The least nuclear charge that holds ten bosons, one of charge −2, three of charge −3 and six of charge −6

In the continuum, bosons of unit mass, one of charge −2, three of charge −3 and six of charge −6, surround a fixed charge Z: H = Σ (pᵢ²/2 − Zqᵢ/rᵢ) + Σ qᵢqⱼ/rᵢⱼ, with qᵢ their charges' magnitudes. Bound Z*, the infimum of the Z at which the bottom E of its spectrum is an eigenvalue.

Bounds are rounded outwards (lower ones down, upper ones up). Gaps come from the printed bounds.

1. Lieb's argument. Let ψ be a normalizable ground state, and take the inner product of (H − E)ψ = 0 with rᵢψ, the weight being cut off far away if need be. The Hamiltonian without particle i is at least E, and the kinetic term is positive, as rp² + p²r > 0 by Hardy's inequality. So Σⱼ qᵢqⱼ⟨rᵢ/rᵢⱼ⟩ < Zqᵢ. Summed over any group, with rᵢ + rⱼ ≥ rᵢⱼ, this gives (Σq)² − Σq² < 2ZΣq. Taking in more and more of the particles:
Charge −6: Z > (36² − 6·36)/72 = 15
Charges −3 and −6: Z > (45² − (3·9 + 6·36))/90 = 19.8
All particles: Z > (47² − (4 + 3·9 + 6·36))/94 = 981/47 ≥ 20.87

2. Adding the last particle. Multiply a lowest state of the others by e^(−ζr), whose normalized density has a potential nowhere above ζ. Symmetry needn't be imposed, as the lowest energy is always bosonic. The energy changes by at most ζ²/2 − 2(Z − 45)ζ for a charge −2, ζ²/2 − 3(Z − 44)ζ for a charge −3 and ζ²/2 − 6(Z − 41)ζ for a charge −6. For Z > 45 each can be negative, so E lies below every threshold, and is an eigenvalue by the HVZ theorem.

Result: 20.87 ≤ Z* ≤ 45. Relative to the charge that makes it neutral, 47, the gaps are 63.8% (charge −6), 53.6% (charges −3 and −6) and 51.3% (all particles).

At Z = 48, the best ζ in step 2 shows that removal costs I ≥ 6²/2 for a charge −2, 12²/2 for a charge −3 and 42²/2 for a charge −6. The Hamiltonian without particle i is then at least E + Iᵢ, and step 1 sharpens to Σ Iᵢ⟨rᵢ⟩ < ZΣq − Σ qᵢqⱼ, over pairs. That gives 18⟨r⟩₂ + 216⟨r⟩₃ + 5292⟨r⟩₆ < 48·47 − 981 = 1275, where the subscript is q. So the mean radii are below 70.9, 5.91 and 0.241.

Second case. Bosons of unit mass, two of charge −2, two of charge −3 and two of charge −6, surround a fixed charge Z: H = Σ (pᵢ²/2 − Zqᵢ/rᵢ) + Σ qᵢqⱼ/rᵢⱼ, with qᵢ their charges' magnitudes.

1. Lieb's argument.
Charge −6: Z > (12² − 2·36)/24 = 3
Charges −3 and −6: Z > (18² − (2·9 + 2·36))/36 = 6.5
All particles: Z > (22² − (2·4 + 2·9 + 2·36))/44 = 193/22 ≥ 8.77

2. Adding the last particle. The energy changes by at most ζ²/2 − 2(Z − 20)ζ for a charge −2, ζ²/2 − 3(Z − 19)ζ for a charge −3 and ζ²/2 − 6(Z − 16)ζ for a charge −6. For Z > 20 each can be negative, so E lies below every threshold, and is an eigenvalue by the HVZ theorem.

Result: 8.77 ≤ Z* ≤ 20. Relative to the charge that makes it neutral, 22, the gaps are 77.3% (charge −6), 61.4% (charges −3 and −6) and 51.0% (all particles).

At Z = 23, the best ζ in step 2 shows that removal costs I ≥ 6²/2 for a charge −2, 12²/2 for a charge −3 and 42²/2 for a charge −6. That gives 36⟨r⟩₂ + 144⟨r⟩₃ + 1764⟨r⟩₆ < 23·22 − 193 = 313, where the subscript is q. So the mean radii are below 8.70, 2.18 and 0.178.